Choosing moments to bound the energy of a 12-site piece of the triangular lattice in the Hubbard model

The sites, with one orbital each, lie on a triangular grid:

 1   2
       3   4   5
     6   7   8   9  10
          11      12

The 18 nearest-neighbour bonds are 1–2–3–4–5, 6–7–8–9–10, 3–6, 3–7, 4–7, 4–8, 5–8, 5–9, 7–11, 8–11, 9–12 and 10–12. The Hamiltonian is H = −t Σ hᵢⱼ + U Σ nᵢ↑nᵢ↓, where hᵢⱼ = Σσ (c†ᵢσ cⱼσ + h.c.) hops along a bond. Here t = 1 and U = 8, so energies are in units of t.

E₀ is the lowest energy of this finite lattice model with 12 electrons. Which of 10 families of constraints raise a lower bound on it most?

Bounds are rounded outwards (lower ones down, upper ones up), and in the table of candidates, shares between 1.5% and 2% are rounded down. Unless stated otherwise, gaps and percentages come from the printed numbers.

The one-electron levels are −3.6755, −2.3085, −1.4472, −0.9273, −0.5632, 0.3241, 0.6995, 1, 1.2873, 1.6461, 1.7957 and 2.1689, so 12 free electrons close a shell below a gap of 0.3754, at a total of −17.20. With the interaction, the best determinant found, with Sᶻ = 1, gives E₀ ≤ −3.424, and a Lanczos vector of spin 0 over 853,776 determinants gives E₀ ≤ −4.505. Their difference, 1.081, serves as the correlation energy.

A ground state makes the matrix ⟨A†B⟩ positive semidefinite for A, B in any list of operators, and has ⟨A†(Σnᵢ − 12)⟩ = 0, so the least ⟨H⟩ under these conditions is a lower bound. The first list has 1, cᵢσ, nᵢ, nᵢ↑nᵢ↓, cᵢ↑cᵢ↓, the spins Sᵢ and their adjoints. Averaging over spin rotations and the symmetry (10↔12) leaves 413 unknown moments, and the bound is −16.629. No state has the optimal moments found. They make site 2 empty, single and double with probabilities p₀ = 0.000, p₁ = 1.000 and p₂ = 0.000, for which Cauchy–Schwarz limits √(⟨h₁₂⟩² + ⟨h₂₃⟩²) to √(8p₁)(√p₀ + √p₂) = 0.00, yet they have √(1.781² + 0.829²) = 1.96.

At site 5 the equations of motion are
  [c₅↑, H] = −c₄↑ − c₈↑ − c₉↑ + 8n₅↓c₅↑,
  [n₅↓c₅↑, H] = 8n₅↓c₅↑ − (n₅↓c₄↑ − S⁻₅c₄↓ + c†₄↓c₅↑c₅↓) − (n₅↓c₈↑ − S⁻₅c₈↓ + c†₈↓c₅↑c₅↓) − (n₅↓c₉↑ − S⁻₅c₉↓ + c†₉↓c₅↑c₅↓).
They suggest some of these 10 candidates, each taken together with adjoints, spin-rotated images and i ↔ j:
- Hubbard operators: nᵢ↓cᵢ↑ on the 12 sites
- bond hops: c†ᵢσ cⱼσ′ on the 18 bonds
- bond pairs: cᵢσ cⱼσ′ on the 18 bonds
- spin-dressed electrons: Sᶻᵢcⱼ↑ + S⁻ᵢcⱼ↓ on the 18 bonds
- pair-dressed holes: c†ⱼ↓cᵢ↑cᵢ↓ on the 18 bonds
- exchange operators: Sᵢ·Sⱼ on the 18 bonds
- assisted hops: Σσ (nᵢ,−σ − ½)c†ᵢσ cⱼσ on the 18 bonds
- distant spin dressings: Sᶻᵢcₖ↑ + S⁻ᵢcₖ↓ on the 20 pairs i, k two bonds apart
- two-site density matrices: ρ ⪰ 0 on the 18 bonds
- three-site density matrices: ρ ⪰ 0 on the 32 connected triples

Each round tries every candidate left. The table gives the share of the remaining gap that it closes, and the best is kept. A row ends when its family is kept, and too large means over 3500 moments. Nothing tried in round 5 reaches 2%, so we stop there. Figures for sets whose bounds aren't printed use unrounded values.

candidate | round 1 | round 2 | round 3 | round 4 | round 5
Hubbard operators | 80% | 16% | 17%
bond hops | 81%
bond pairs | 63% | 21% | 5% | 4%
spin-dressed electrons | 0% | 24% | too large | too large | too large
pair-dressed holes | 49% | 6% | too large | too large | too large
exchange operators | 0% | 2% | too large | too large | too large
assisted hops | 64% | too large | too large | too large | too large
distant spin dressings | 0% | 1.9% | too large | too large | too large
two-site density matrices | 48% | 5% | 0% | 0% | 0%
three-site density matrices | 80% | 54%

round | added | moments | largest block | seconds for the kept set | E₀ ≥ | gap/correlation energy
1 | bond hops | 1336 | 55 | 1.7 | −6.790 | 211%
2 | three-site density matrices | 3134 | 55 | 17 | −5.566 | 98%
3 | Hubbard operators | 3197 | 55 | 14 | −5.388 | 82%
4 | bond pairs | 3439 | 55 | 15 | −5.353 | 78%

The spin-dressed electrons work together with the bond hops: they raise the bound by under 0.001 in round 1, but by 0.557 in round 2. Once the bond hops are in, the gain from three-site density matrices falls from 9.740 to 1.224. Leaving one family out of the final set multiplies its gap by 1.20 (bond hops), 1.97 (three-site density matrices), 1.18 (Hubbard operators) and 1.04 (bond pairs).

Here are some uncertified moments of the optima found, beside the symmetry-averaged trial state's. Some spin correlations are left out.

moment | round 1 | round 2 | round 4 | trial state
⟨n₁⟩ | 1.010 | 1.003 | 1.000 | 1.000
⟨n₂⟩ | 1.017 | 1.009 | 1.005 | 1.002
⟨n₃⟩ | 1.005 | 1.005 | 1.009 | 1.006
⟨n₄⟩ | 0.996 | 0.991 | 0.990 | 0.977
⟨n₅⟩ | 1.007 | 1.008 | 1.009 | 1.009
⟨n₁↑n₁↓⟩ | 0.034 | 0.026 | 0.023 | 0.025
⟨n₂↑n₂↓⟩ | 0.049 | 0.052 | 0.047 | 0.040
⟨n₃↑n₃↓⟩ | 0.056 | 0.064 | 0.067 | 0.051
⟨n₄↑n₄↓⟩ | 0.055 | 0.063 | 0.057 | 0.041
⟨n₅↑n₅↓⟩ | 0.051 | 0.054 | 0.057 | 0.043
⟨h₁₂⟩ | 0.792 | 0.729 | 0.712 | 0.804
⟨h₂₃⟩ | 0.751 | 0.702 | 0.685 | 0.499
⟨h₃₄⟩ | 0.675 | 0.702 | 0.682 | 0.508
⟨h₃₆⟩ | 0.622 | 0.606 | 0.545 | 0.590
⟨h₃₇⟩ | 0.468 | 0.308 | 0.339 | 0.095
⟨S₁·S₂⟩ | – | −0.494 | −0.492 | −0.601
⟨S₂·S₃⟩ | – | −0.387 | −0.396 | −0.260
⟨S₃·S₄⟩ | – | −0.333 | −0.372 | −0.304
⟨S₃·S₆⟩ | – | −0.276 | −0.269 | −0.399

The mean occupations per one-electron orbital, each rounded on its own, are:

level | round 1 | round 2 | round 4 | trial state
−3.6755 | 1.448 | 1.770 | 1.720 | 1.675
−2.3085 | 1.770 | 1.673 | 1.647 | 1.544
−1.4472 | 1.780 | 1.548 | 1.540 | 1.451
−0.9273 | 1.708 | 1.454 | 1.440 | 1.367
−0.5632 | 1.553 | 1.427 | 1.454 | 1.309
0.3241 | 1.329 | 0.913 | 0.975 | 0.965
0.6995 | 0.766 | 0.779 | 0.716 | 0.774
1.0000 | 0.695 | 0.804 | 0.799 | 0.539
1.2873 | 0.475 | 0.581 | 0.550 | 0.683
1.6461 | 0.214 | 0.372 | 0.391 | 0.534
1.7957 | 0.174 | 0.439 | 0.452 | 0.758
2.1689 | 0.088 | 0.239 | 0.315 | 0.400

With the multipliers checked in interval arithmetic, the families kept give −5.353 ≤ E₀ ≤ −4.505. For other values of U, here is the bracket with the first list and Hubbard operators, and the share of it that one more family closes. Families that would need 1800 moments or more in the original model are left out.

U | −8 | −2 | 1 | 2 | 4 | 16
E₀ ≤ | −53.249 | −24.266 | −14.291 | −11.815 | −8.044 | −2.375
E₀ ≥ | −54.933 | −24.889 | −14.593 | −12.709 | −10.017 | −4.098
bond hops | 7% | 11% | 23% | 22% | 18% | 19%
bond pairs | 0% | 0% | 0% | 5% | 5% | 5%
spin-dressed electrons | 19% | 38% | 70% | 68% | 62% | 78%
pair-dressed holes | 23% | 20% | 14% | 12% | 9% | 5%
exchange operators | 0% | 0% | 0% | 0% | 0% | 0%
distant spin dressings | 1% | 12% | 30% | 19% | 13% | 8%
two-site density matrices | 4% | 4% | 12% | 11% | 7% | 7%